A donor with mass ratio 5 in a magnetic field of 1, m = −1, odd in z: a lower bound from the local energy, built term by term

An electron moves at distance r from a charge 1 fixed at the origin, and at distance ρ from the z axis. Its mass is 5 along z and 1 across, so throughout, the z terms of ∇² and of products of gradients are divided by 5. A magnetic field of strength 1 is parallel to z. In the symmetric gauge, and with spin left out, it adds 1²/8 times the squared distance from the axis, and 1/2 times the angular momentum about it. E is the lowest level with angular momentum −1 about the z axis that is odd in z. In the crystal's effective atomic units
  H = −∇²/2 + V, with V = −1/r − 1/2 + ρ²/8.
A large variational calculation gives E ≈ 0.133260 (computed), and the continuum for this symmetry starts at 0.5. The task is to prove a lower bound without a basis set.

The configurations are 0 ≤ ρ ≤ r. The lowest state is unique and has no nodes beyond those that its symmetry forces, so it is χ times a function of r and ρ, where χ = (x − iy)z. As ∇²χ = 0, ∇²(χf) = χΔf, where Δf = ∇²f + 2∇χ·∇f/χ. Then
  |∇r|² = 1/5 + 4ρ²/(5r²), |∇ρ|² = 1, ∇r·∇ρ = ρ/r, Δr = 22/(5r) − 4ρ²/(5r³), Δρ = 3/ρ.

The local energy of φ = χ exp(−S) is
  W = Hφ/φ = V + ΔS/2 − |∇S|²/2.
For any state ψ of this form, integration by parts gives ⟨ψ|H − W|ψ⟩ = ∫|∇ψ − ψ∇φ/φ|²/2 ≥ 0, so E ≥ inf W (Barta's inequality). Here S must be finite inside the region. It may have cusps, but no kink across a surface, which would add a delta function to W. W is concave in the coefficients of S, so optimizing them is a convex problem with one constraint for each configuration, and only a few constraints are active. Adding a multiple of f to S changes W at the rate Δf/2 − ∇S·∇f. It can raise the best bound by at most its coefficient times the sum of these rates, weighted by the active constraints' Lagrange multipliers. Limits are for ε → 0⁺. Where W diverges, the constraint is that its leading coefficient is not negative, and the rates are those of that coefficient. The rates use the printed coefficients. Multipliers and optimized values are only computed. The multipliers add up to 1, apart from those where W diverges, and negligible ones are left out. “Proved” means that W ≥ the bound, with its denominators cleared, was verified rigorously for all configurations by Bernstein subdivision. Proved bounds are rounded down, and the gaps and their percentages come from the bounds and E as printed.

Start with S = αr, for which
  W = (11α − 5)/(5r) − 2αρ²/(5r³) − α²/10 − 1/2 − 2α²ρ²/(5r²) + ρ²/8.
With α = 0.6, E ≥ −0.54 is proved, which leaves a gap of 0.67 to the computed E.
At the optimum, the active constraints are:
  (1) r = 1/ε, ρ = 0 (far away, along the axis): W → −α²/10 − 1/2, multiplier 0.95
  (2) r = 0.6, ρ = 0.6 (perpendicular to the axis): W = −α²/2 + 3α − 1273/600, multiplier 0.05
Constraint (2) lies on r = ρ, where
  W = (9α − 5)/(5ρ) − α²/2 − 1/2 + ρ²/8.

Each new term comes from a scan of simple ones, with constants sized from the variational wave function. Every candidate in turn is added, with all the coefficients roughly optimized, and one is picked by how much of the gap it closes, with a penalty for a long Δf. The other candidates shown are sampled afterwards, favouring those that gain, but leaving out any that beat it or nearly tie. Pairs of the candidates shown are tried too, though some may be skipped. A pair is kept only if it looks clearly better than those tried that include the term picked and have no tiny coefficient. The search also tries dropping a term that it added earlier, or changing any constant in it. These tries are reported only when they are adopted.

Round 1. About 55 candidates are tried for a term βf, including these:
  f = ρ⁴/(1 + r)², Δf = 24ρ²/(1 + r)² − 124ρ⁴/(5r(1 + r)³) + 8ρ⁶/(5r³(1 + r)³) + 24ρ⁶/(5r²(1 + r)⁴) + 6ρ⁴/(5(1 + r)⁴).
  f = ρ⁴/(2 + r)², Δf = 24ρ²/(2 + r)² − 124ρ⁴/(5r(2 + r)³) + 8ρ⁶/(5r³(2 + r)³) + 24ρ⁶/(5r²(2 + r)⁴) + 6ρ⁴/(5(2 + r)⁴).
  f = rρ²/(2 + r), Δf = 8r/(2 + r) + 42ρ²/(5r(2 + r)) − 4ρ⁴/(5r³(2 + r)) − 4ρ⁴/(5r²(2 + r)²) − 44ρ²/(5(2 + r)²) + 2rρ²/(5(2 + r)³) + 8ρ⁴/(5r(2 + r)³).
  f = ρ, Δf = 3/ρ. It makes εW → 3β/2 at r = 2 + ε, ρ = ε, so β ≥ 0.
With all the coefficients optimized again:
  f | rates at (1), (2) | weighted sum | best β | bound
  ρ⁴/(1 + r)² | 0, 0.97 | 0.049 | no gain (meaning under about 1% of what is left to gain)
  ρ⁴/(2 + r)² | 0, 0.44 | 0.022 | no gain
  rρ²/(2 + r) | 4, 1.3 | 3.9 | 0.24 | −0.04
  ρ | +∞, 1.9 | +∞ | 0.18 | −0.21
Keep rρ²/(2 + r), so that S = αr + βrρ²/(2 + r).
With β = 0.24 and α = 0.7, E ≥ −0.038 is proved, which leaves a gap of 0.17.
At the optimum, the active constraints are:
  (1) r = 1.47, ρ = 1.47 (perpendicular to the axis): multiplier 0.92
  (2) r = 3.8, ρ = 3.8 (perpendicular to the axis): multiplier 0.08

Round 2. About 55 candidates are tried for a term γf, including these:
  f = ρ³/r, Δf = 15ρ/r − 10ρ³/r³ + 12ρ⁵/(5r⁵).
  f = ρ⁴/(1 + r)⁴, Δf = 24ρ²/(1 + r)⁴ − 248ρ⁴/(5r(1 + r)⁵) + 16ρ⁶/(5r³(1 + r)⁵) + 16ρ⁶/(r²(1 + r)⁶) + 4ρ⁴/(1 + r)⁶.
  f = ρ², Δf = 8.
  f = ρ⁴/(20 + r²), Δf = 24ρ²/(20 + r²) − 126ρ⁴/(5(20 + r²)²) + 8r²ρ⁴/(5(20 + r²)³) + 32ρ⁶/(5(20 + r²)³).
  f = ρ²/(3 + ρ²), Δf = 72/(3 + ρ²)³.
  f = r/(3 + ρ²), Δf = 22/(5r(3 + ρ²)) − 4ρ²/(5r³(3 + ρ²)) − 8r/(3 + ρ²)² − 4ρ²/(r(3 + ρ²)²) + 8rρ²/(3 + ρ²)³. It makes ε²W → −8γ²/2401 at r = 1/ε + 2, ρ = 2, so γ = 0.
  f = ρ⁴/(2 + r²), Δf = 24ρ²/(2 + r²) − 126ρ⁴/(5(2 + r²)²) + 8r²ρ⁴/(5(2 + r²)³) + 32ρ⁶/(5(2 + r²)³).
With all the coefficients optimized again:
  f | rates at (1), (2) | weighted sum | best γ | bound
  ρ³/r | 0.51, −12 | −0.49 | −0.0086 | −0.033
  ρ⁴/(1 + r)⁴ | −0.049, −0.18 | −0.059 | −2.0 | 0.066
  ρ² | 0.81, −12 | −0.21 | −0.27 | 0.010
  ρ⁴/(20 + r²) | 0.46, −7.5 | −0.18 | no gain
  ρ²/(3 + ρ²) | −0.097, −0.15 | −0.10 | −0.18 | −0.023
  ρ⁴/(2 + r²) | 0.941, −12.2 | −0.11 | no gain
Keep ρ⁴/(1 + r)⁴, so that S = αr + βrρ²/(2 + r) + γρ⁴/(1 + r)⁴.
With γ = −2, β = 0.2 and α = 1.07, E ≥ 0.065 is proved, which leaves a gap of 0.068.
At the optimum, the active constraints are:
  (1) r = 1.74, ρ = 1.43 (at 55° to the axis): multiplier 0.83
  (2) r = 3.06, ρ = 3.06 (perpendicular to the axis): multiplier 0.17

Round 3. About 50 candidates are tried for a term δf, including these:
  f = ρ⁴/r², Δf = 24ρ²/r² − 118ρ⁴/(5r⁴) + 32ρ⁶/(5r⁶).
  f = r²/(2 + r), Δf = 46/(5(2 + r)) − 26r/(5(2 + r)²) − 12ρ²/(5r(2 + r)²) + 2r²/(5(2 + r)³) + 8ρ²/(5(2 + r)³).
  f = ρ⁶/r⁵, Δf = 48ρ⁴/r⁵ − 76ρ⁶/r⁷ + 28ρ⁸/r⁹.
  f = ρ⁴/(2 + r)⁴, Δf = 24ρ²/(2 + r)⁴ − 248ρ⁴/(5r(2 + r)⁵) + 16ρ⁶/(5r³(2 + r)⁵) + 16ρ⁶/(r²(2 + r)⁶) + 4ρ⁴/(2 + r)⁶.
  f = ρ².
  f = rρ²/(2 + r²), Δf = 8r/(2 + r²) + 42ρ²/(5r(2 + r²)) − 4ρ⁴/(5r³(2 + r²)) − 18rρ²/(2 + r²)² − 16ρ⁴/(5r(2 + r²)²) + 8r³ρ²/(5(2 + r²)³) + 32rρ⁴/(5(2 + r²)³).
With all the coefficients optimized again:
  f | rates at (1), (2) | weighted sum | best δ | bound
  ρ⁴/r² | 1.4, −7.3 | −0.079 | −0.035 | 0.068
  r²/(2 + r) | 0.225, −0.948 | 0.026 | 0.59 | 0.080
  ρ⁶/r⁵ | 0.432, −1.75 | 0.061 | 0.032 | 0.067
  ρ⁴/(2 + r)⁴ | 0.0216, −0.0976 | 0.0013 | 1.0 | 0.066
  ρ² | 1.26, −6.70 | −0.093 | −0.24 | 0.083
  rρ²/(2 + r²) | 0.261, −1.47 | −0.033 | −0.28 | 0.072
Keep ρ², so that S = αr + βrρ²/(2 + r) + γρ⁴/(1 + r)⁴ + δρ².
With δ = −0.24, γ = −1.2, β = 0.475 and α = 1.24, E ≥ 0.079 is proved, which leaves a gap of 0.054.
At the optimum, the active constraints are:
  (1) r = 1.96, ρ = 1.35 (at 44° to the axis): multiplier 0.61
  (2) r = 1.7, ρ = 1.7 (perpendicular to the axis): multiplier 0.29
  (3) r = 3.7, ρ = 3.7 (perpendicular to the axis): multiplier 0.1

Round 4. About 50 candidates are tried for a term ηf, including these:
  f = r², Δf = 46/5. It makes ε²W → −2η²/5 at r = 1/ε, ρ = 0, so η = 0.
  f = ln(0.5 + ρ), Δf = 3/(ρ(0.5 + ρ)) − 1/(0.5 + ρ)². It makes εW → 3η at r = 2 + ε, ρ = ε, so η ≥ 0.
  f = ρ⁴/(2 + r)⁴.
  f = r²/(2 + r).
  f = ρ⁶/r⁵.
  f = ρ²/(10 + ρ²), Δf = 800/(10 + ρ²)³.
  f = rρ²/(5 + r²), Δf = 8r/(5 + r²) + 42ρ²/(5r(5 + r²)) − 4ρ⁴/(5r³(5 + r²)) − 18rρ²/(5 + r²)² − 16ρ⁴/(5r(5 + r²)²) + 8r³ρ²/(5(5 + r²)³) + 32rρ⁴/(5(5 + r²)³).
With all the coefficients optimized again:
  f | rates at (1), (2), (3) | weighted sum | best η | bound
  ln(0.5 + ρ) | 0.016, −0.25, −0.42 | −0.10 | no gain
  ρ⁴/(2 + r)⁴ | 0.029, −0.015, −0.12 | 0.0013 | no gain
  r²/(2 + r) | 0.27, −0.023, −1.3 | 0.028 | 0.63 | 0.093
  ρ⁶/r⁵ | 0.67, −1.2, −2.0 | −0.14 | −0.020 | 0.084
  ρ²/(10 + ρ²) | 0.085, −0.059, −0.24 | 0.011 | 0.39 | 0.086
  rρ²/(5 + r²) | 0.404, −0.0388, −1.86 | 0.049 | 0.074 | 0.085
Keep r²/(2 + r), so that S = αr + βrρ²/(2 + r) + γρ⁴/(1 + r)⁴ + δρ² + ηr²/(2 + r).
With η = 0.6, δ = −0.18, γ = −1.1, β = 0.391 and α = 0.71, E ≥ 0.091 is proved, which leaves a gap of 0.042.
At the optimum, the active constraints are:
  (1) r = 1.64, ρ = 1.26 (at 50° to the axis): multiplier 0.56
  (2) r = 3, ρ = 3 (perpendicular to the axis): multiplier 0.27
  (3) r = 6.5, ρ = 0 (along the axis): multiplier 0.14
  (4) r = 1, ρ = 1 (perpendicular to the axis): multiplier 0.03
Constraint (3) lies on ρ = 0, where
  W = (11α − 5)/(5r) + 4δ − 1/2 + 23η/(5(2 + r)) + 4βr/(2 + r) − 13ηr/(5(2 + r)²) + ηr²/(5(2 + r)³) − (α + 2ηr/(2 + r) − ηr²/(2 + r)²)²/10.

Round 5. About 45 candidates are tried for a term ζf, including these:
  f = r/(1 + ρ²), Δf = 22/(5r(1 + ρ²)) − 4ρ²/(5r³(1 + ρ²)) − 8r/(1 + ρ²)² − 4ρ²/(r(1 + ρ²)²) + 8rρ²/(1 + ρ²)³. It makes ε²W → −8ζ²/625 at r = 1/ε + 2, ρ = 2, so ζ = 0.
  f = ρ⁴/r².
  f = r/(3 + ρ²). It makes ε²W → −8ζ²/2401 at r = 1/ε + 2, ρ = 2, so ζ = 0.
  f = ρ²/r, Δf = 8/r − 8ρ²/r³ + 12ρ⁴/(5r⁵).
  f = ln(10 + ρ²), Δf = 8/(10 + ρ²) − 4ρ²/(10 + ρ²)².
  f = ρ⁴/(2 + r)³, Δf = 24ρ²/(2 + r)³ − 186ρ⁴/(5r(2 + r)⁴) + 12ρ⁶/(5r³(2 + r)⁴) + 48ρ⁶/(5r²(2 + r)⁵) + 12ρ⁴/(5(2 + r)⁵).
With all the coefficients optimized again:
  f | rates at (1), (2), (3), (4) | weighted sum | best ζ | bound
  ρ⁴/r² | 2.0, −6.8, 0, 1.6 | −0.67 | −0.035 | 0.108
  ρ²/r | 0.435, −1.31, 0.615, 0.307 | −0.015 | no gain
  ln(10 + ρ²) | 0.14, −0.38, 0.4, 0.18 | 0.037 | 1.4 | 0.105
  ρ⁴/(2 + r)³ | 0.15, −0.54, 0, 0.16 | −0.057 | −0.40 | 0.110
Keep ρ⁴/(2 + r)³, so that S = αr + βrρ²/(2 + r) + γρ⁴/(1 + r)⁴ + δρ² + ηr²/(2 + r) + ζρ⁴/(2 + r)³.
With ζ = −0.4, η = 0.9, δ = −0.26, γ = −0.53, β = 0.509 and α = 0.56, E ≥ 0.109 is proved, which leaves a gap of 0.024.

In all, S = 0.56r + 0.509rρ²/(2 + r) − 0.53ρ⁴/(1 + r)⁴ − 0.26ρ² + 0.9r²/(2 + r) − 0.4ρ⁴/(2 + r)³
gives E ≥ 0.109. The gap is 3.6% of the first one, and 6.6% of the binding energy. Optimized, all the terms give 0.110, and leaving out one that was added earlier would give:
  without rρ²/(2 + r): 0.064
  without ρ⁴/(1 + r)⁴: 0.085
  without ρ²: 0.084
  without r²/(2 + r): 0.083